Dicke model of 20 + 10 qubits

Qubits with Pauli matrices X, Y, Z form groups of N = 20 and 10, and Σₛ sums over group s. They couple to an untruncated mode through q = a + a† and yₛ = ΣₛXᵢ/√Nₛ. In units of a's quantum,
H = a†a + 0.25Σ₁Zᵢ + Σ₂Zᵢ + 0.5qy₁ + 0.4qy₂.
Enclose the ground energy E over all spin sectors, and ⟨q²⟩.

Bounds are rounded outwards (lower ones down, upper ones up), and product states' energies are rounded up. Gaps come from the printed numbers.

With |A|² = A†A, a†a = |a − a†|²/4 + q²/4 − 1/2, so the commuting coordinates x = (q, y₁, y₂) have the potential xᵀKx/4, with K = [1, 1, 0.8; 1, 0, 0; 0.8, 0, 0]. The qubits' splittings are Δ = 0.5, 2. If each group were an oscillator (Holstein–Primakoff), the squared frequencies would be the eigenvalues of diag(1, 0.5, 2)(K + diag(0, 0.5, 2)), so z³ − 5.25z² + 3.47z + 1.32 = 0 and z ≈ −0.267, 1.13, 4.39. A negative root means that ⟨X⟩ = 0 is unstable at large N, so there is no estimate. A product state with ⟨X⟩ = 0.929, 0.58, and each mode in its best Gaussian state, gives E ≤ −17.8980. Ritz's method on 5456 permutation-symmetric states about it gives E ≤ −17.9487, a gain of C ≈ 0.0507.

From below, subtract |A|²/4 for one operator A on each mode and each qubit, as if the ground state were a Gaussian in x.
For a: A = (a − a†) + 0.921q + 1.102y₁ + 0.319y₂. Its commutator leaves (0.921 − 1)/2 = −0.0395.
For a qubit of group 1: A = −icY + 1.164(X − y₁/√20) + (0.196q + 0.292y₁ − 0.038y₂)/√20. Its own X has the weight 1.164 + (0.292 − 1.164)/20 = 1.1204, so c = 0.5/1.1204 ≈ 0.44627 makes the commutator supply 0.25Z. In the sum over the group, Σ(X − y/√N)² = N − y² and its cross terms cancel, so the group costs 20(c² + 1.164²)/4 ≤ 7.7703.
For a qubit of group 2: A = −icY + 1.57(X − y₂/√10) + (0.333q − 0.222y₁ + 1.535y₂)/√10. Its own X has the weight 1.57 + (1.535 − 1.57)/10 = 1.5665, so c = 2/1.5665 ≈ 1.27673, and the cost is 10(c² + 1.57²)/4 ≤ 10.2374.
Let W's rows be the linear forms in x that end each A. What is left of K is
K + diag(0, 1.164², 1.57²) − WᵀW = [0.002454, 0.001752, 0.002494; 0.001752, 0.005944, 0.000328; 0.002494, 0.000328, 0.00547].
That is positive semidefinite, with the nonzero pivots 0.0025, 0.0047, 0.0025, so E ≥ −0.0395 − 7.7703 − 10.2374 = −18.0472.

With more digits, and with parts of W left out:
restriction | lower bound | gap/C | time
no x in the mode's A (adiabatic) | −18.399 | 8.9 | 10 ms
W diagonal | −19.287 | 26 | 10 ms
no q in the qubits' A | −18.111 | 3.2 | 10 ms
no y in the mode's A | −18.391 | 8.7 | 10 ms
no restriction | −18.0283 | 1.6 | 10 ms

Re-optimized squares give H + 0.05q² ≥ −16.774 and H − 0.01q² ≥ −18.3691. Subtracting E ≤ −17.9487 and dividing shows 23.494 ≤ ⟨q²⟩ ≤ 42.04 in the ground state, where a's vacuum has 1.

With one thing changed, and C taken afresh in each row:
change | product state's ⟨X⟩ | its energy | oscillator estimate | E | gap/C
mode–qubit couplings × 0.25 | 0, 0 | −15.0000000 | −15.0143829 | [−15.0143633, −15.0143587] | 3.2e-4
× 0.5 | 0, 0 | −15.00000 | −15.06893 | [−15.06817, −15.06794] | 0.0034
× 0.75 | 0.679, 0.253 | −15.246 | unstable | [−15.424, −15.357] | 0.60
× 1.5 | 0.989, 0.884 | −30.359 | unstable | [−30.443, −30.377] | 3.7
× 2 | 0.997, 0.961 | −50.6229 | unstable | [−50.6802, −50.6302] | 6.8
each N × 4 | 0.929, 0.58 | −71.592 | unstable | [−71.720, −71.642] | 1.6
each N × 20 | 0.929, 0.58 | −357.960 | unstable | [−358.088, −358.010] | 1.6